Bounds on the charge dispersion of a superconducting island with Josephson energy −20 cos φ − 6 cos 2φ − 1.6 cos 3φ − 0.6 cos 6φ

A superconducting island has H = 4(n − g)² + V in units of its charging energy e²/2C, with V = −20 cos φ − 6 cos 2φ − 1.6 cos 3φ − 0.6 cos 6φ. The phase φ has period 2π, and n = −i d/dφ counts Cooper pairs, with no cut-off. The offset charge is g. V has a local minimum of −28.2 at φ = 0; a local minimum of 15.0 at φ = π; local maxima of 15.3 at φ ≈ ±2.80. Bound the charge dispersion, Δ, which is the ground energy at g = ½ minus that at g = 0.

Bounds, including derived ones, are rounded outwards (lower ones down, upper ones up). The relative width of Δ's interval comes from the printed numbers.

Gauging g away makes ψ periodic at g = 0 and antiperiodic at g = ½. Let E₀ be the lowest periodic level, and E₊ and E₋ the lowest even and odd antiperiodic ones, so that Δ = min(E₊, E₋) − E₀. In z = cos φ, V = −19.2z⁶ + 28.8z⁴ − 6.4z³ − 22.8z² − 15.2z + 6.6. Each of these states has the sign of a known function G, so μₜ = ∫zᵗ Gψ dφ are moments of a positive measure (Handy and Bessis). Write (H − E)Gh = GR, with primes for d/dz. Then ∫GRψ = 0 for h = zᵗ is their recursion, and their Hankel minors are nonnegative.
For E₀, with G = 1 and μ₀ = 1:
  R = (4z² − 4)h″ + 4zh′ + (−19.2z⁶ + 28.8z⁴ − 6.4z³ − 22.8z² − 15.2z + 6.6 − E)h
  −19.2μₜ₊₆ + 28.8μₜ₊₄ − 6.4μₜ₊₃ − 22.8μₜ₊₂ − 15.2μₜ₊₁ + [0.2(20t² + 33) − E]μₜ − 4t(t − 1)μₜ₋₂ = 0
  μ₆ = (33 − 5E − 76μ₁ − 114μ₂ − 32μ₃ + 144μ₄)/96
  μ₇ = (53μ₁ − 5Eμ₁ − 76μ₂ − 114μ₃ − 32μ₄ + 144μ₅)/96
  μ₈ = (19 − 15E − 228μ₁ − 116μ₂ − 10Eμ₂ − 248μ₃ + 204μ₄ − 64μ₅)/192
  μ₄μ₆ − μ₅² = (33μ₄ − 5Eμ₄ − 76μ₁μ₄ − 114μ₂μ₄ − 32μ₃μ₄ + 144μ₄² − 96μ₅²)/96 ≥ 0
For E₊, with G = cos(φ/2) and μ₀ = 1:
  R = (4z² − 4)h″ + (8z − 4)h′ + (−19.2z⁶ + 28.8z⁴ − 6.4z³ − 22.8z² − 15.2z + 7.6 − E)h
  −19.2μₜ₊₆ + 28.8μₜ₊₄ − 6.4μₜ₊₃ − 22.8μₜ₊₂ − 15.2μₜ₊₁ + [0.4(10t² + 10t + 19) − E]μₜ − 4tμₜ₋₁ − 4t(t − 1)μₜ₋₂ = 0
  μ₆ = (38 − 5E − 76μ₁ − 114μ₂ − 32μ₃ + 144μ₄)/96
  μ₇ = (−20 + 78μ₁ − 5Eμ₁ − 76μ₂ − 114μ₃ − 32μ₄ + 144μ₅)/96
  μ₈ = (34 − 15E − 308μ₁ − 26μ₂ − 10Eμ₂ − 248μ₃ + 204μ₄ − 64μ₅)/192
  μ₄μ₆ − μ₅² = (38μ₄ − 5Eμ₄ − 76μ₁μ₄ − 114μ₂μ₄ − 32μ₃μ₄ + 144μ₄² − 96μ₅²)/96 ≥ 0
For E₋, with G = sin(φ/2) and μ₀ = 1:
  R = (4z² − 4)h″ + (8z + 4)h′ + (−19.2z⁶ + 28.8z⁴ − 6.4z³ − 22.8z² − 15.2z + 7.6 − E)h
  −19.2μₜ₊₆ + 28.8μₜ₊₄ − 6.4μₜ₊₃ − 22.8μₜ₊₂ − 15.2μₜ₊₁ + [0.4(10t² + 10t + 19) − E]μₜ + 4tμₜ₋₁ − 4t(t − 1)μₜ₋₂ = 0
  μ₆ = (38 − 5E − 76μ₁ − 114μ₂ − 32μ₃ + 144μ₄)/96
  μ₇ = (20 + 78μ₁ − 5Eμ₁ − 76μ₂ − 114μ₃ − 32μ₄ + 144μ₅)/96
  μ₈ = (34 − 15E − 148μ₁ − 26μ₂ − 10Eμ₂ − 248μ₃ + 204μ₄ − 64μ₅)/192
  μ₄μ₆ − μ₅² = (38μ₄ − 5Eμ₄ − 76μ₁μ₄ − 114μ₂μ₄ − 32μ₃μ₄ + 144μ₄² − 96μ₅²)/96 ≥ 0

An h with R > 0 contradicts this, and so excludes E. For G = 1 and E = −16,
  h = −z⁴ − 2z³ − 2z + 0.2
  h′ = −4z³ − 6z² − 2
  h″ = −12z² − 12z
  R = 19.2z¹⁰ + 38.4z⁹ − 28.8z⁸ − 12.8z⁷ + 31.76z⁶ + 3.2z⁵ − 37.64z⁴ − 72.88z³ + 73.84z² − 8.24z + 4.52
R is positive for −1 < z < 1, with minimum 0.50 at z ≈ 0.867. Here h changes sign at z ≈ 0.0990. Kept only where h < 0, so that hR < 0, the test function is a trial state of energy below E, so E₀ < −16.
For G = cos(φ/2) and E = −22,
  h = z² + 0.4
  h′ = 2z
  h″ = 2
  R = −19.2z⁸ + 21.12z⁶ − 6.4z⁵ − 11.28z⁴ − 17.76z³ + 44.48z² − 14.08z + 3.84
R is positive for −1 < z < 1. As h > 0 too, the local energy E + R/h exceeds E, and E₊ > −22 (Barta).
The table has the best bounds found as more moments are used, each with an exactly checked h. Diagonalization guides the search for E.

moments up to | E₀ | E₊ | E₋ | Δ | seconds
z⁶ | [−28.3, 15.5] | [−27.3, 16.5] | [−27.4, 16.5] | ≤ 44.8 | 0.1
z⁸ | [−21.5, −9.4] | [−20.7, −11.8] | [−10.6, 8.0] | ≤ 9.7 | 0.1
z¹⁰ | [−18.9, −16.7] | [−18.6, −17.0] | [−3.0, −0.006] | ≤ 1.9 | 0.2
z¹² | [−18.10, −17.66] | [−18.01, −17.73] | [−1.4, −0.54] | ≤ 0.37 | 0.2
z¹⁶ | [−17.8894, −17.8843] | [−17.8881, −17.8852] | [−0.8744, −0.8663] | ≤ 0.0042 | 0.3
z²⁰ | [−17.886841, −17.886795] | [−17.886736, −17.886713] | [−0.86977, −0.869666] | [0.000059, 0.000128] | 0.5
z²⁴ | [−17.88681817, −17.88681792] | [−17.88672475, −17.88672462] | [−0.86971104, −0.86971058] | [0.00009317, 0.00009355] | 0.9
z²⁸ | [−17.8868180476, −17.8868180467] | [−17.8867246846, −17.8867246841] | [−0.8697107892, −0.8697107878] | [0.0000933621, 0.0000933635] | 1

The last interval for Δ has a width of 1.5×10⁻⁵ times its midpoint. At g = ½ the ground state is even about φ = 0 in this gauge, and the first excitation energy lies in [17.0170138949, 17.0170138968].

The same method gives Δ as the capacitance is scaled, with V and the unit of energy kept. The factors 2 and 3 were not tried, as diagonalization gives too small a Δ there.

factor | Δ
0.5 | [0.0090062, 0.0090132]
1 | [0.0000933621, 0.0000933635]